Eleven neutrons in the 0j15/2 shell with pairing and a quadrupole force: bounds on the lowest I = 3/2 level

Eleven neutrons occupy one j = 15/2 orbit, a finite basis of 16 states. In MeV,
H = −3 n₀ − 0.86 n₂ − 0.56 n₄ − 0.17 n₆ + 0.22 n₈ + 0.48 n₁₀ + 0.43 n₁₂ − 0.14 n₁₄,
where n_J counts the pairs of angular momentum J = 0, 2, …, 14. The pair energies are those of a quadrupole–quadrupole attraction, rounded, with a further 2 MeV of attraction for J = 0. Bound E, the lowest of the four levels with total spin I = 3/2.

Bounds are rounded outwards (lower ones down, upper ones up), and the certificate's collected terms down. Gaps and percentages come from the printed numbers.

⟨H⟩ depends only on the mean n_J ≥ 0, so minimizing it under any conditions that every state obeys bounds E from below. There are 11·10/2 = 55 pairs, so E ≥ 55·(−3) = −165. Written as a sum over pairs, I² fixes X = 6 n₂ + 20 n₄ + 42 n₆ + 72 n₈ + 110 n₁₀ + 156 n₁₂ + 210 n₁₄ at I(I + 1) + 11·9·j(j + 1) = 15/4 + 25245/4 = 6315. These sum rules give −79.00, at n₀ = 349/14 and n₁₄ = 421/14.

The square of the rank-k multipole operator (k = 2, …, 15) can't be negative. Recoupled into pairs, it is G_k = 11 + 2 Σ R_k(J) n_J ≥ 0, with R_k(J) = −16{15/2 15/2 J; 15/2 15/2 k} (a 6j symbol). The five holes form pairs too. In a channel of w = 2J + 1 states, reordering the operators counts h_J = n_J + w(1 − 2·11/16) ≥ 0 of them, so n₀ ≥ 3/8, n₂ ≥ 15/8, n₄ ≥ 27/8, n₆ ≥ 39/8, n₈ ≥ 51/8, n₁₀ ≥ 63/8, n₁₂ ≥ 75/8 and n₁₄ ≥ 87/8. With v particles unpaired (the seniority), the quasi-spin Casimir gives n₀ = (11 − v)(7 − v)/32. The levels divide into 1 with v = 3 and 3 with v = 5, so n₀ ≤ 1.

Of these 23 inequalities the minimum violates 14. Each step imposes the violated one that raises the bound most. Only the closest runners-up are named, and bounds come from the unrounded minima.
1. G₁₅ ≈ 11 − 2 n₀ − 1.3725 n₂ − 0.5635 n₄ − 0.1342 n₆ − 0.0175 n₈ − 0.0011 n₁₀ − 3×10⁻⁵ n₁₂ − 2×10⁻⁷ n₁₄ is −38.9 there. Imposing G₁₅ ≥ 0 gives E ≥ −19.14, at n₀ ≈ 3.72, n₆ ≈ 26.51 and n₁₄ ≈ 24.77. In its place, G₃ (which was −56) would give −27.29, n₀ ≤ 1 would give −28.30 and G₅ (which was −65) would give −34.51.
2. G₄ = 11 + (529074 n₀ + 297882 n₂ − 57214 n₄ − 233478 n₆ − 82278 n₈ + 179010 n₁₀ + 85722 n₁₂ − 248430 n₁₄)/264537 is −28.2 there. Imposing G₄ ≥ 0 gives E ≥ −10.60, at n₀ ≈ 4.43, n₆ ≈ 15.77, n₁₀ ≈ 16.54 and n₁₄ ≈ 18.25. In its place, n₁₂ ≥ 75/8 would give −14.33, n₁₀ ≥ 63/8 would give −15.08 and G₇ (which was −21) would give −16.00.
3. Imposing n₀ ≤ 1 gives E ≥ −6.88, at n₀ = 1, n₄ ≈ 15.25, n₆ ≈ 2.89, n₁₀ ≈ 16.42 and n₁₄ ≈ 19.44. In its place, n₂ ≥ 15/8 would give −8.44.
4. G₆ = 11 + (125970 n₀ + 21242 n₂ − 55590 n₄ + 4802 n₆ + 39882 n₈ − 36270 n₁₀ + 16354 n₁₂ − 38870 n₁₄)/62985 is −21.7 there. Imposing G₆ ≥ 0 gives E ≥ −4.70, at n₀ = 1, n₄ ≈ 15.72, n₈ ≈ 8.10, n₁₀ ≈ 0.362, n₁₂ ≈ 16.37 and n₁₄ ≈ 13.45. In its place, G₁₁ (which was −11) would give −5.79.
5. G₈ = 11 + (965770 n₀ − 215878 n₂ − 150190 n₄ + 305762 n₆ − 313158 n₈ + 293930 n₁₀ − 359086 n₁₂ − 72670 n₁₄)/482885 is −11.1 there. Imposing G₈ ≥ 0 gives E ≥ −4.54, at n₀ = 1, n₂ ≈ 2.83, n₄ ≈ 8.65, n₈ ≈ 13.16, n₁₀ ≈ 7.94, n₁₂ ≈ 3.57 and n₁₄ ≈ 17.84. In its place, n₁₀ ≥ 63/8 would give −4.54.
6. Imposing n₆ ≥ 39/8 gives E ≥ −4.50, at n₀ = 1, n₂ ≈ 1.82, n₄ ≈ 10.19, n₆ = 39/8, n₈ ≈ 5.68, n₁₀ ≈ 4.60, n₁₂ ≈ 12.12 and n₁₄ ≈ 14.72. In its place, G₁₁ (which was −2.7) would give −4.50.
7. Imposing n₁₀ ≥ 63/8 gives E ≥ −4.43, at n₀ = 1, n₂ ≈ 3.04, n₄ ≈ 7.14, n₆ = 39/8, n₈ ≈ 7.86, n₁₀ = 63/8, n₁₂ ≈ 6.59 and n₁₄ ≈ 16.61. In its place, G₃ (which was −5.0) would give −4.43.
8. Imposing n₁₂ ≥ 75/8 gives E ≥ −4.32, at n₀ = 1, n₂ ≈ 3.27, n₄ ≈ 5.64, n₆ ≈ 9.53, n₈ ≈ 2.84, n₁₀ = 63/8, n₁₂ = 75/8 and n₁₄ ≈ 15.47. In its place, G₅ (which was −2.5) would give −4.39.
9. G₃ = 11 − (881790 n₀ + 642694 n₂ + 194470 n₄ − 236642 n₆ − 400722 n₈ − 164970 n₁₀ + 294294 n₁₂ + 248430 n₁₄)/440895 is −2.6 there. Imposing G₃ ≥ 0 gives E ≥ −3.22, at n₀ = 1, n₂ ≈ 5.03, n₆ ≈ 13.49, n₈ ≈ 3.17, n₁₀ = 63/8, n₁₂ = 75/8 and n₁₄ ≈ 15.05. In its place, n₈ ≥ 51/8 would give −3.45.
10. Imposing n₈ ≥ 51/8 gives E ≥ −2.88, at n₀ = 1, n₂ ≈ 1.93, n₄ ≈ 7.79, n₆ ≈ 5.82, n₈ = 51/8, n₁₀ = 63/8, n₁₂ = 75/8 and n₁₄ ≈ 14.84. In its place, G₇ (which was −5.6) would give −3.12.
Now all 23 hold, and G₁₅, G₄, G₈ and n₆ ≥ 39/8 are no longer tight. For a certificate, subtract the conditions with rounded multipliers, collect terms, and give all 55 pairs the lowest coefficient:
H ≥ H − 2.022 (1 − n₀) − 0.03815 G₆ − 0.5648 h₁₀ − 0.6959 h₁₂ − 0.3084 G₃ − 0.1833 h₈ − 0.002356 (X − 6315)
≥ 21.1844 − 0.4375 n₀ − 0.4375 n₂ − 0.4375 n₄ − 0.4374 n₆ − 0.4374 n₈ − 0.4374 n₁₀ − 0.4375 n₁₂ − 0.4375 n₁₄
≥ 21.1844 − 55·0.4375 ≥ −2.88.
Leaving out one group at a time, the linear program falls to −5.08 without seniority, to −4.52 without the odd-rank G_k, to −4.17 without the hole pairs and by just 0.005 (before rounding) without the even-rank G_k.

Trial states in this sector bound E from above. The one of seniority 3, with n_J ≈ 1.00, 2.15, 3.75, 6.76, 8.58, 9.97, 10.29, 12.49, gives E ≤ 1.26. One of greatest G₂, with n_J ≈ 0.40, 2.80, 4.97, 6.14, 8.27, 9.03, 10.36, 13.03, gives E ≤ 1.35. The best I = 3/2 vector in 188 determinants (70 ms), with n_J ≈ 0.89, 2.05, 4.35, 6.74, 8.56, 9.44, 10.11, 12.86, gives E ≤ 0.96. The best vector's excess of 3.84 MeV over −2.88 comes from the certificate's terms (multiplier times value in the unrounded state), led by 0.3084·5.25 for G₃ (42%), 0.5648·1.57 for h₁₀ (23%), 0.6959·0.733 for h₁₂ (13%), 0.1833·2.19 for h₈ (10%) and 2.022·0.112 for (1 − n₀) (6%).

For O of the form a†a†a† (T1) or a†a†a (T2), the three-body terms of O†O + OO† ≥ 0 cancel, which leaves 40 matrix conditions on the n_J, of size ≤ 8. Step 10 violates 18, above all T2 at rank 19/2. That one implies 49 n₀ + 125 n₂ − 75 n₄ + 17 n₆ + 46 n₈ − 21 n₁₀ + 30 n₁₂ − 26 n₁₄ ≥ 0, where step 10 has −172, and this cut alone gives −2.83. With all 40, a minimum (uncertified) has n_J ≈ 1.00, 2.86, 5.42, 6.46, 7.33, 7.88, 9.81, 14.26.
conditions | E ≥ | gap | time
sum rules | −79.00 | 4518% | <1 ms
linear program | −2.88 | 217% | 4 ms
+ T1 | −2.88 | 217% | 30 ms
+ T2 | −1.98 | 166% | 80 ms
Gaps to the upper bound are shares of the 1.77 MeV of binding below 2.73, the mean energy of all states. So −1.98 ≤ E ≤ 0.96 MeV, with the lower bound from the T2 row, whose own certificate isn't printed.

Adding ⟨H⟩ ≤ 0.96 and extremizing each n_J encloses its mean in the true lowest state.
J | linear program | + T1, T2
0 | 0.37 to 1.00 | 0.37 to 1.00
2 | 1.87 to 5.30 | 1.87 to 4.48
4 | 3.37 to 8.50 | 3.37 to 6.93
6 | 4.87 to 10.27 | 4.87 to 8.87
8 | 6.37 to 12.03 | 6.37 to 11.25
10 | 7.87 to 13.22 | 7.87 to 12.33
12 | 9.37 to 14.58 | 9.37 to 13.56
14 | 11.02 to 14.84 | 11.42 to 14.27